Energy bounds for the spin-½ Ising–Heisenberg chain with correlated random bonds

An infinite chain has spins Sₙ of length ½ (ħ = 1). A bond of type A adds 0.25 SᶻₙSᶻₙ₊₁ to H, and one of type B adds Sₙ·Sₙ₊₁. The letters form a Markov chain: A follows A with probability 2/3, and follows B with probability 1. Bound the ground-state energy per site, e.

Bounds are rounded outwards (lower ones down, upper ones up). Gaps come from the printed bounds.

A and B have frequencies 3/4 and 1/4. Share each term equally among the windows of three spins that hold it. H is the sum of the windows' operators, so e is at least the mean of their lowest levels.

bonds | frequency | operator | lowest level
AA | 1/2 | 0.125 Sᶻ₁Sᶻ₂ + 0.125 Sᶻ₂Sᶻ₃ | −0.0625
AB | 1/4 | 0.125 Sᶻ₁Sᶻ₂ + 0.5 S₂·S₃ | −(4 + √65)/32 ≈ −0.37695
BA | 1/4 | 0.5 S₁·S₂ + 0.125 Sᶻ₂Sᶻ₃ | −(4 + √65)/32 ≈ −0.37695

So e ≥ −0.2198.

On four spins equal shares give −0.2171. Shares may depend on the word, if they still add up along the chain. These optimized and rounded ones do better:

bonds | frequency | operator | lowest level
AAA | 1/3 | 0.25 Sᶻ₂Sᶻ₃ | −0.0625
AAB | 1/6 | 0.25 Sᶻ₂Sᶻ₃ + 0.5 S₃·S₄ | −(2 + √17)/16 ≈ −0.3827
ABA | 1/4 | 0 | 0
BAA | 1/6 | 0.5 S₁·S₂ + 0.25 Sᶻ₂Sᶻ₃ | −(2 + √17)/16 ≈ −0.3827
BAB | 1/12 | 0.5 S₁·S₂ + 0.25 Sᶻ₂Sᶻ₃ + 0.5 S₃·S₄ | −(4 + √65)/16 ≈ −0.7539

So e ≥ −0.2113.

From above, cut the chain into blocks in symmetrized ground states, so that cut bonds average to zero. For example, open blocks have ground energies −0.063 for A, −0.750 for B, −0.188 for AAA, −0.816 for AAB, −0.765 for ABA and −1.502 for BAB. Cuts chosen from left to right, each after seeing the bonds of the longest allowed block and the next bond, give e ≤ −0.19999 for blocks of up to 2 spins, −0.2062 for 4, −0.2082 for 6, −0.2091 for 8 and −0.2096 for 10.

In the optimized lower bounds below, each window may pass to the next any operator on their common spins, which can beat the shares printed above. A gap is the distance to −0.2096, as a fraction of |e| ≈ 0.2096.

spins | words | equal shares | gap | optimized | gap | time
3 | 3 | −0.2198 | 4.9% | −0.2198 | 4.9% | 0.1 s
4 | 5 | −0.2171 | 3.6% | −0.2113 | 0.81% | 0.3 s
5 | 8 | −0.2154 | 2.8% | −0.2111 | 0.72% | 0.6 s
6 | 13 | −0.2145 | 2.3% | −0.2107 | 0.52% | 2 s

Hence −0.2107 ≤ e ≤ −0.2096. The lower bound comes from the optimized windows of six spins in this table, by a separate certificate that is not printed. As an uncertified estimate, a matrix-product state on a typical sample of 1500 bonds has −0.2106 per site.